Spin-polarized electrons in the n = 0 Landau level at ν = 1/9 with Thomas–Fermi repulsion: bounds in the thermodynamic limit

Spin-polarized electrons are restricted to the n = 0 Landau level of the infinite plane, at filling ν = 1/9. In units of the magnetic length ℓ and e²/ℓ, the potential's Fourier transform is 2πf(q)/q with f = q/(1/2 + q), the level's form factor is F(q) exp(−q²/4) with F = 1, and a uniform background cancels the q = 0 term. Bound e, the least energy per particle of a translation-invariant state.

Bounds are rounded outwards (lower ones down, upper ones up). Gaps come from the printed numbers.

A full level has the exchange energy −X, with X = ½∫ f F² exp(−q²/2) dq ≈ 0.330937 (rounded up), and uniform Hartree–Fock has e₀ = −νX ≈ −0.03677. Fourier components b_G of the local filling add Σ b_G² U(G)/(2ν), where U is the direct minus the exchange potential. These periodic states (the crystals are triangular), averaged over translations, bound e from above. Each shows its first shells with |b_G| > 0.002, with U at the unrounded G, and r collects the other shells and the rounding.
Stripes of wave number 1.1, G ≈ 1.10, 2.20, 3.30: e₀ + (9/2)·[2·0.109²·(−0.101) + 2·0.102²·(−0.129) + 2·0.092²·(−0.057) + r] ≤ −0.066, with r ≈ −0.0005.
Electron crystal, G ≈ 0.90, 1.56, 1.80: e₀ + (9/2)·[6·0.091²·(−0.026) + 6·0.061²·(−0.160) + 6·0.050²·(−0.156) + r] ≤ −0.07460, with r ≈ −0.001203.
Two-electron bubbles, G ≈ 0.63, 1.10, 1.27: e₀ + (9/2)·[6·0.090²·0.144 + 6·0.057²·(−0.100) + 6·0.044²·(−0.137) + r] ≤ −0.028, with r ≈ −0.0016.
Three-electron bubbles, G ≈ 0.52, 0.90, 1.04: e₀ + (9/2)·[6·0.090²·0.255 + 6·0.057²·(−0.026) + 6·0.043²·(−0.081) + r] ≤ 0.005, with r ≈ −0.0018.

The pair projector on relative angular momentum m has the Fourier transform 4π L_m(q²) exp(−q²/2), with Laguerre's L_m. A positive-definite interaction costs at least its Hartree energy less its self-energy, which for that projector is ν − (−1)^m per particle. Pairs with even m don't occur, so their energies can be changed freely, and the others can be lowered. So add any pair energies w_m with w_m ≤ 0 for odd m and P(q) = f F² + 2q Σ w_m L_m(q²) ≥ 0 for q ≥ 0. Then e ≥ −X − (8/9) Σ_even w_m + (10/9) Σ_odd w_m.
With w₀, …, w₂ = −0.3021, −0.0417, 0, Σ w_m L_m(x) = −0.3438 + 0.0417 x, at x = q². An exact root count shows P ≥ 0, with a local minimum of 7.5×10⁻⁵ at q ≈ 1.50. So e ≥ −0.330937 + (−8/9)·(−0.3021) + (10/9)·(−0.0417) ≥ −0.10874.
With w₀, …, w₈ = −0.36749, −0.07919, −0.03254, −0.01593, −0.00794, −0.00399, −0.0017, −0.00064, 0.00001, Σ w_m L_m(x) = −0.50941 + 0.25837 x − 0.20653 x²/2! + 0.14343 x³/3! − 0.07509 x⁴/4! + 0.02707 x⁵/5! − 0.0059 x⁶/6! + 0.00056 x⁷/7! + 0.00001 x⁸/8!, at x = q². An exact root count shows P ≥ 0, with local minima of 1.5×10⁻⁵ at q ≈ 0.99, 0.00017 at q ≈ 1.98, 0.0038 at q ≈ 3.07 and 0.26 at q ≈ 4.36. So e ≥ −0.330937 + (−8/9)·(−0.40966) + (10/9)·(−0.09975) ≥ −0.07763.

The table gives the best such bound, with w_m to six places, as more m are used, so its rows are separate certificates that can beat the more coarsely rounded working above. It also describes the dual optimum (uncertified): the rings where P = 0, which carry all its structure factor, and its pairs per particle in each channel, which would be 2/9 without correlations.
m ≤ | e ≥ | gap | first rings, q | pairs, m = 1, 3, … | time
0 | −0.33094 | 678% | – | – | 90 ms
2 | −0.10872 | 90% | 1.50 | 0 | 0.2 s
4 | −0.08687 | 32% | 1.20, 2.67 | 0, 0 | 0.2 s
6 | −0.08018 | 15% | 1.06, 2.22, 3.60 | 0, 0, 0 | 0.1 s
8 | −0.07756 | 7.8% | 0.98, 1.97, 3.08 | 0, 0, 0, 0 | 0.3 s
12 | −0.07600 | 3.7% | 0.92, 1.73, 2.58 | 0, 0, 0, 0 | 0.2 s
20 | −0.07581 | 3.2% | 0.90, 1.66, 2.43 | 0, 0, 0, 0 | 0.5 s
32 | −0.07578 | 3.1% | 0.90, 1.64, 2.22 | 0, 0, 0, 0 | 0.9 s
So −0.07578 ≤ e ≤ −0.07460, with the lower bound from the row m ≤ 32, whose own certificate isn't printed. Gaps are shares of e₀ − (−0.07460) = 0.03783, and include the trial state's error.

Other fillings, with m ≤ 20:
ν | e ≥ | e ≤ | best state tried
1/6 | −0.10489 | −0.10188 | electron crystal
1/4 | −0.14278 | −0.13503 | electron crystal
1/3 | −0.17542 | −0.16098 | electron crystal
2/5 | −0.19835 | −0.17843 | electron crystal
1/2 | −0.22834 | −0.20201 | electron crystal